Casimir bounds for Mn₁₅ as a wheel of 14 with spokes to alternate sites

Sites 1, 3, 5, 7, 9, 11, 13 are Mn⁴⁺ (s = 3/2); sites 2, 4, 6, 8, 10, 12, 14, 15 are Mn³⁺ (s = 2). H = Σ J Sᵢ·Sⱼ over 21 bonds (model values, cm⁻¹):
J = 60 on the path 1–2–…–14, 1–14, 1–15, 3–15, 5–15, 7–15, 9–15, 11–15, 13–15
Bound E₀, the lowest of its 6.4×10⁹ energies, by splitting H into solvable pieces.

Bounds, including those in the coupled state's steps, are rounded outwards (lower ones down, upper ones up). Gaps, the slack and its shares come from the printed numbers.

If H is a sum of pieces, E₀ is at least the sum of their lowest eigenvalues. S(A) sums the spins on the sites A, so S(A)² = Σ s(s+1) + 2Σ Sᵢ·Sⱼ. Two such spins of sizes a and b, coupled to c (written a ⊗ b → c), have S(A)·S(B) = [c(c+1) − a(a+1) − b(b+1)]/2. Images are under the 14 symmetries generated by (2 14)(3 13)(4 12)(5 11)(6 10)(7 9) and (1 3)(4 14)(5 13)(6 12)(7 11)(8 10).

Minimizing each bond, E₀ ≥ −21×60×(3/2)×(2 + 1) = −5670. That would need S₁₅·S(1,3,5,7,9,11,13) = −7×4.5 = −31.5, below its minimum −23.

A star is a site with some of its neighbours. A linear program shares the couplings among stars:
  60 S₁·S(2,14,15) ≥ −60×(3/2)×(6 + 1) = −630 [7 images]
So E₀ ≥ −7×630 = −4410. Bicliques such as S(1,3)·S(2,15) gain nothing.

Any state's mean energy bounds E₀ from above. A collinear state with 2, 4, 6, 8, 10, 12, 14, 15 down satisfies every bond and gives −21×180 = −3780. In a coupled state Sᵢ acts as gᵢS(A) (projection theorem), with g = 1 at first. Joining A to B adds the energy K times the product S(A)·S(B), where K = Σ J gᵢgⱼ over the bonds between them:
  Align S(1,7) to 3: g = 1/2.
  Align S(2,6) to 4: g = 1/2.
  Align S(3,5) to 3: g = 1/2.
  Align S(8,10,12,15) to 8: g = 1/4.
  Align S(9,11) to 3: g = 1/2.
  S(8,10,12,15) with S(9,11), 8 ⊗ 3 → 5: product (30 − 72 − 12)/2 = −27, K = 6×60×(1/4)×(1/2) = 45, energy −1215; g scales by (72 − 27)/30 = 3/2 and −1/2.
  S(8…12,15) with S₁₄, 5 ⊗ 2 → 7: product (56 − 30 − 6)/2 = 10, K = 0, energy 0; g scales by (30 + 10)/56 = 5/7 and 2/7.
  S(8…12,14,15) with S₁₃, 7 ⊗ 3/2 → 11/2: product (35.75 − 56 − 3.75)/2 = −12, K = 2×60×(15/56) + 60×(2/7) = 345/7, energy −4140/7; g scales by (56 − 12)/35.75 = 16/13 and −3/13.
  S(2,6) with S(8…15), 4 ⊗ 11/2 → 19/2: product (99.75 − 20 − 35.75)/2 = 22, K = 0, energy 0; g scales by (20 + 22)/99.75 = 8/19 and 11/19.
  S(1,7) with S(2,6,8…15), 3 ⊗ 19/2 → 13/2: product (48.75 − 12 − 99.75)/2 = −31.5, K = 2×60×(4/19)×(1/2) + 60×(352/1729)×(1/2) + 3×60×(330/1729)×(1/2) > 35.916, energy < −1131.3; g scales by (12 − 31.5)/48.75 = −2/5 and 7/5.
  S(1,2,6…15) with S₄, 13/2 ⊗ 2 → 17/2: product (80.75 − 48.75 − 6)/2 = 13, K = 0, energy 0; g scales by (48.75 + 13)/80.75 = 13/17 and 4/17.
  S(1,2,4,6…15) with S(3,5), 17/2 ⊗ 3 → 11/2: product (35.75 − 80.75 − 12)/2 = −28.5, K = 2×60×(364/1615)×(1/2) + 2×60×(4/17)×(1/2) + 2×60×(66/323)×(1/2) = 12888/323, energy −19332/17.
So E₀ ≤ −1215 − 4140/7 − 1131.3 − 19332/17 < −4074.9, with S = 11/2.

method | certified E₀ | relative gap to −4271.7
21 bonds | ≥ −5670.0 | 33%
+ 155 stars | ≥ −4410.0 | 3.2%
+ 7 bicliques | ≥ −4410.0 | 3.2%
+ mixtures of S(A)², S(B)², S(A)·S(B) on pairs, ≤ 6 connected sites, stars or bicliques (<0.1 s) | ≥ −4410.0 | 3.2%
SDP, ⟨O†O⟩ ≥ 0 for O linear in the spins (12 moments, <0.1 s) | ≥ −5976.8 | 40%
SDP, O quadratic (456 moments, 0.6 s) | ≥ −4281.5 | 0.23%
collinear | ≤ −3780.0 | 12%
coupled | ≤ −4074.9 | 4.6%
matrix-product state (80 multiplets kept, S = 11/2, 4 s) | ≤ −4271.7 | 0

Uncertified ⟨Sᵢ·Sⱼ⟩, averaged over images, in the matrix-product state (coupled state in brackets): −3.53 (−3.29) on 1–2, −3.11 (−3.11) on 1–15. The last split's slack, −4271.7 + 4410 = 138.3, divides among its pieces by how far their means in that state (from unrounded correlations) exceed their minima:
piece | mean | minimum | share with images
60 S₁·S(2,14,15) | −610.25 | −630 | 100%